Closed-form bounds for a benzenoid C₃₃H₁₉ radical of eight rings in the Hubbard model

The molecule is C₃₃H₁₉, with the SMILES [CH]1C=CC=C2C=C3C=C4C(=CC5=C6C(=CC7=CC=CC=C75)C=C5C=CC=CC5=C46)C=C3C=C12. Its 33 carbons, numbered in that order, have one π orbital each, and the 40 bonds are 1–2–…–21, 22–23–…–29, 30–31–32–33, 1–33, 5–33, 7–31, 9–29, 10–30, 12–21, 13–29, 14–22, 16–21 and 23–28. The Hamiltonian is H = −t Σ hᵢⱼ + U Σ nᵢ↑nᵢ↓, where hᵢⱼ = Σσ (c†ᵢσ cⱼσ + h.c.) hops along a bond. Here t = 1 and U = 3, so energies are in units of t.

We bracket E₀, the lowest energy of this finite lattice model with 33 π electrons, from the bond graph and its spectrum. Working figures are rounded, while bounds come from interval arithmetic.

Bounds are rounded outwards (lower ones down, upper ones up), and working figures to the nearest. Gaps and percentages come from the printed bounds.

The graph is bipartite, with the 17 atoms 1, 3, 5, 7, 9, 11, 13, 15, 17, 19, 21, 22, 24, 26, 28, 30 and 32 on one sublattice and 16 on the other, so by Lieb's theorem the ground state has spin 1/2. Its adjacency matrix A has one zero eigenvalue, and the others are ±x, where y = x² solves y¹⁶ − 40y¹⁵ + 719y¹⁴ − … + 3105 = 0. So x = 2.6224, 2.4053, 2.2265, 2.1024, 1.8091, 1.6807, 1.5157, 1.3926, 1.3176, 1.2434, 1.0907, 1 (twice), 0.7669, 0.6837 and 0.3138. Dropping the repulsion gives E₀ ≥ −2Σx ≥ −46.342.

At half filling the repulsion equals 1.5Σ(nᵢ − 1)². Give each atom all of its repulsion and half of each hop. Its d neighbours act as one orbital with hopping √d/2, so that star's lowest energy is 0.75 − √(0.5625 + d). With 19 of degree 2 and 14 of degree 3, E₀ ≥ −19×0.8508 − 14×1.1375 = −32.0902.

Langer and Mattis's bound splits H − 24.75 by spin, into two copies of Tσ + 0.75Σsᵢ(nᵢσ − ½), where Tσ is one spin's hopping and sᵢ = 2nᵢ,−σ − 1 = ±1 is conserved. With s the diagonal matrix of those signs, each is at least −½tr√(A² + 0.5625 − 0.75(As + sA)). Changing sign on one sublattice reverses only the last term, so by concavity it can be dropped:
E₀ ≥ 24.75 − tr√(A² + 0.5625) ≈ 24.75 − 2(2.7275 + 2.5195 + 2.3494 + 2.2322 + 1.9584 + 1.8404 + 1.6911 + 1.5817 + 1.5161 + 1.4521 + 1.3237 + 2×1.2500 + 1.0727 + 1.0149 + 0.8130) − 0.75 = −29.1854, and the certified bound is E₀ ≥ −29.186.

Counting closed walks avoids the eigenvalues. From tr A² = 80, Jensen's inequality gives E₀ ≥ 24.75 − 33√(80/33 + 0.5625) ≥ −32.282. The graph has 40 bonds, 61 two-bond paths, 93 three-bond paths, 14 three-armed stars and eight 6-cycles, so tr A⁴ = 2×40 + 4×61 = 324 and tr A⁶ = 2×40 + 12×61 + 6×93 + 12×14 + 12×8 = 1634. The Gauss rule with these moments of y = x² has nodes at the roots of 2146y² − 14001y + 12872, 1.1073 and 5.4169, with weights 22.9158 and 10.0842. It can only overestimate √(y + 0.5625), whose fourth derivative is negative, so E₀ ≥ −29.521, which recovers 89% of the 3.096 that Jensen lost.

For upper bounds, let the two spins fill the negative levels of −A with opposite staggered potentials ±Δ. At Δ = 0.8, with ω = √(x² + Δ²), each eigenvalue ±x contributes −x²/ω to the hopping energy and Δ/ω to the total staggered moment.

x | eigenvalues | ω | x²/ω | Δ/ω
2.6224 | 2 | 2.7417 | 2.5083 | 0.2918
2.4053 | 2 | 2.5349 | 2.2823 | 0.3156
2.2265 | 2 | 2.3659 | 2.0953 | 0.3381
2.1024 | 2 | 2.2495 | 1.9649 | 0.3556
1.8091 | 2 | 1.9781 | 1.6545 | 0.4044
1.6807 | 2 | 1.8614 | 1.5175 | 0.4298
1.5157 | 2 | 1.7139 | 1.3404 | 0.4668
1.3926 | 2 | 1.6060 | 1.2076 | 0.4981
1.3176 | 2 | 1.5415 | 1.1262 | 0.5190
1.2434 | 2 | 1.4785 | 1.0457 | 0.5411
1.0907 | 2 | 1.3526 | 0.8795 | 0.5915
1.0000 | 4 | 1.2806 | 0.7809 | 0.6247
0.7669 | 2 | 1.1082 | 0.5307 | 0.7219
0.6837 | 2 | 1.0524 | 0.4442 | 0.7602
0.3138 | 2 | 0.8593 | 0.1146 | 0.9310
0.0000 | 1 | 0.8000 | 0.0000 | 1.0000

The hopping energy is −40.5470, and the moment per atom is m = 0.54026. Each atom's double occupancy is (1 − mᵢ²)/4, and uneven moments only lower the total, so this spin-density wave's repulsion is at most 24.75(1 − m²) ≈ 17.5259, and E₀ ≤ −23.021. A self-consistent unrestricted determinant reaches −23.106, with |n↑ − n↓| = 0.64 (15), 0.63 (6, 22, 30, 32), 0.62 (8, 11), 0.60 (1, 4), 0.59 (17, 24), 0.58 (20, 27), 0.57 (2, 3, 18, 19, 25, 26), 0.49 (29), 0.48 (9, 12, 21), 0.47 (7, 10, 13, 14, 28, 31) and 0.46 (5, 16, 23, 33) on the atoms in brackets.

A product of singlets puts the six-electron ground state on the hexagons {1, 2, 3, 4, 5, 33}, {7, 8, 9, 10, 30, 31}, {13, 14, 22, 23, 28, 29} and {16, 17, 18, 19, 20, 21} (at most −4.4333 each) and the two-electron one on 11–12, 24–25 and 26–27 (1.5 − √6.25 = −1.0000 each), and leaves one electron on each of atoms 6, 15 and 32. The other 13 bonds average to zero, so E₀ ≤ −20.733.

With the unrestricted determinant, −29.186 ≤ E₀ ≤ −23.106, a gap of 26% of that state's binding energy from separate atoms. The ground state is also a trial state at any other U′, with energy E₀ + (U′ − 3)D, where D = Σ⟨nᵢ↑nᵢ↓⟩. Langer and Mattis's bound is −46.342 at U′ = 0 and −15.304 at U′ = 9, so (−15.304 + 23.106)/6 ≤ D ≤ (−23.106 + 46.342)/3. The mean double occupancy D/33 therefore lies between 0.039 and 0.235.